Whole electrons as constraints: PbH₂ as the Pb–H1 bond stretches, (6e, 6o)

The model geometry is C2v, with these bond lengths in Å: each Pb–H 1.85. Angle: H1–Pb–H2 90°. From there Pb–H1 is set to r = 1.85, 3.7, 4.6 and 5.9 Å, the pieces moving rigidly. At each point H is the Coulomb Hamiltonian of 6 electrons in the 6 active orbitals of a ¹A′ CASSCF/def2-SVP (core potential on Pb) solution, with 9 inner orbitals (6 a′, 3 a″) kept full. This finite model is defined by its integrals in double precision, and its lower bounds say nothing about the continuum.

The active orbitals are rotated to diagonalize their Löwdin population on one side of the bond, A (Pb and H2), assigned to A if that exceeds ½, and made natural within each side. At 5.9 Å, A has orbitals 1, 2, 3, 4 and 5 of these (Cs labels):
1 (a′): σ(Pb–H2); Pb 6s 75%, H2 1s 19%
2 (a′): σ(Pb–H2); Pb 6p 46%, H2 1s 37%
3 (a′): Pb 6p
4 (a′): σ*(Pb–H2); Pb 6p 49%, H2 1s 43%
5 (a″): Pb 6pπ
6 (a′): H1 1s

E(r) is H's lowest singlet eigenvalue, in millihartree (mEh) from −192.993 hartree, and the stretching energy is E(5.9 Å) − E(1.85 Å). Do the density-matrix lower bounds share out fractions of an electron, and what does it buy to forbid that?

Energy bounds are rounded outwards (lower ones down, upper ones up). The gaps and percentages that follow come from the printed numbers.

⟨H⟩ is linear in the one- and two-electron density matrices (the moments), so its minimum under conditions that every state obeys is a lower bound, here certified in interval arithmetic. The minimizing moments are called the optimum. With annihilators a, occupations n = a†a and their total N, ⟨B†B⟩ ≥ 0 for any linear combination B of monomials aa (D), a†a† (Q) or a†a (G). For aaa (T1) or a†aa (T2), the three-electron terms cancel in ⟨B†B + BB†⟩ ≥ 0. The moments are spin-invariant, and obey the sum rules ⟨X(N − 6)⟩ = ⟨XS_z⟩ = 0 for X = 1 or a†a.

A count K, meaning a sum of occupations with integer coefficients, has integer eigenvalues, so ⟨(K − j)(K − j − 1)⟩ ≥ 0 for every whole j. This cut is linear in the moments. It says that if ⟨K⟩ has the fractional part f, then K's variance is at least f(1 − f), where G only asks for 0.

Full CI gives a numerically exact trial state Ψ, and a stretching energy of 82.149 mEh. Each lower bound below is followed by its gap to the trial energy, as a share of that. N_A counts the active electrons on A, and is listed by its mean and variance (rounded and uncertified).
r | E ≤ | N_A in Ψ | E ≥ by DQG | its N_A | E ≥ by DQG+T1+T2 | its N_A
1.85 Å | −0.488 | 4.917, 0.366 | −2.50 (2.4%) | 4.917, 0.364 | −0.498 (0.012%) | 4.917, 0.366
3.7 Å | 74.883 | 4.966, 0.055 | 71.93 (3.6%) | 4.965, 0.055 | 74.866 (0.021%) | 4.966, 0.055
4.6 Å | 80.829 | 4.996, 0.007 | 77.98 (3.5%) | 4.995, 0.008 | 80.813 (0.019%) | 4.996, 0.007
5.9 Å | 81.661 | 5.000, 0.000 | 78.84 (3.4%) | 5.000, 0.000 | 81.647 (0.017%) | 5.000, 0.000
At 5.9 Å neither optimum clearly breaks the cut for N_A, but other counts can still be too sharp.

At 5.9 Å, Ψ has the leading weights |221001⟩ 0.964, |201201⟩ 0.015, |111021⟩ 0.0064, |021021⟩ 0.0047 (digits are occupations), and the mean occupations 1.98, 1.95, 1.00, 0.04, 0.03, 1.00. The DQG optimum has 1.97, 1.95, 1.00, 0.04, 0.03, 1.00. A search over coefficients 0 and ±1 now adds, at first one at a time, cuts that are violated by over 0.001 (n with no arrow counts both spins). Each line describes the optimum under the cuts above it, only the first few are shown, and a sum marked ≈ was taken before rounding. From DQG, each line's cut is the best of up to six tried.

From DQG, where E ≥ 78.84:
K = n₃↑ + n₄↑ + n₅↓ − n₄↓ − n₅↑ has the mean 0.501 and the variance 0.235, below 0.501×0.499 = 0.250 (in Ψ, 0.500 and 0.250). Imposing ⟨K(K − 1)⟩ ≥ 0 gives E ≥ 78.97, with 4.6% of the gap closed.
K = n₂↑ + n₃ + n₆ has the mean 2.9773 and the variance 0.0143, below 0.9773×0.0227 = 0.0222 (in Ψ, 2.9759 and 0.0235). Imposing ⟨(K − 2)(K − 3)⟩ ≥ 0 gives E ≥ 79.01, with 6.0% of the gap closed so far.

At 3.7 Å, the orbitals are 1 [σ(Pb–H2), a′], 2 [σ(Pb–H2), a′], 3 [Pb 6p, a′], 4 [σ*(Pb–H2), a′], 5 [Pb 6pπ, a″] and 6 [H1 1s, a′], with the first 5 on A. Ψ has the leading weights |221001⟩ 0.910, |220002⟩ 0.043, |201201⟩ 0.014, |222000⟩ 0.011, and the mean occupations 1.98, 1.95, 0.97, 0.04, 0.03, 1.03. The DQG optimum has 1.97, 1.95, 0.97, 0.04, 0.04, 1.04.

From DQG, where E ≥ 71.93:
K = n₅↑ + n₆↑ − n₅↓ has the mean 0.5176 and the variance 0.2477, below 0.5176×0.4824 = 0.2497 (in Ψ, 0.5169 and 0.2497). Imposing ⟨K(K − 1)⟩ ≥ 0 gives E ≥ 71.96, with 1.0% of the gap closed.
K = n₃ + n₆ − n₄↓ has the mean 1.9809 and the variance 0.0158, below 0.9809×0.0191 = 0.0187 (in Ψ, 1.9801 and 0.0219). Imposing ⟨(K − 1)(K − 2)⟩ ≥ 0 gains next to nothing.
K = n₁↑ + n₂↑ + n₄↓ has the mean 1.9811 and the variance 0.0174, below 0.9811×0.0189 = 0.0185 (in Ψ, 1.9848 and 0.0155). Imposing ⟨(K − 1)(K − 2)⟩ ≥ 0 gives E ≥ 71.97, with 1.4% of the gap closed so far.
K = n₁↑ + n₄↓ + n₅↓ − n₄↑ − n₅↑ has the mean 0.9852 and the variance 0.0136, below 0.9852×0.0148 = 0.0146 (in Ψ, 0.9882 and 0.0127). Imposing ⟨K(K − 1)⟩ ≥ 0 gives E ≥ 71.98, with 1.7% of the gap closed so far.

The lower bounds after up to 17 such cuts each (at most 12 a round), with the share of each gap that the cut for N_A alone closes, and that all of them close (– if the search found none violated by over 0.001 at the start, or there was no gap):
r | DQG and cuts | N_A alone | all cuts | DQG+T1+T2 and cuts | N_A alone | all cuts
1.85 Å | −2.50 (2.4%) | – | – | −0.498 (0.012%) | – | –
3.7 Å | 71.99 (3.5%) | – | 2.0% | 74.866 (0.021%) | – | –
4.6 Å | 78.11 (3.3%) | – | 4.6% | 80.813 (0.019%) | – | –
5.9 Å | 79.03 (3.2%) | – | 6.7% | 81.647 (0.017%) | – | –

At 5.9 Å, DQG with cuts (5.1 s, the whole search included) is still looser than DQG+T1+T2 without (1.1 s). In this orbital space the stretching energy is at least 78.84 − (−0.488) = 79.328 mEh by DQG, and at least 81.647 − (−0.488) = 82.135 by DQG+T1+T2.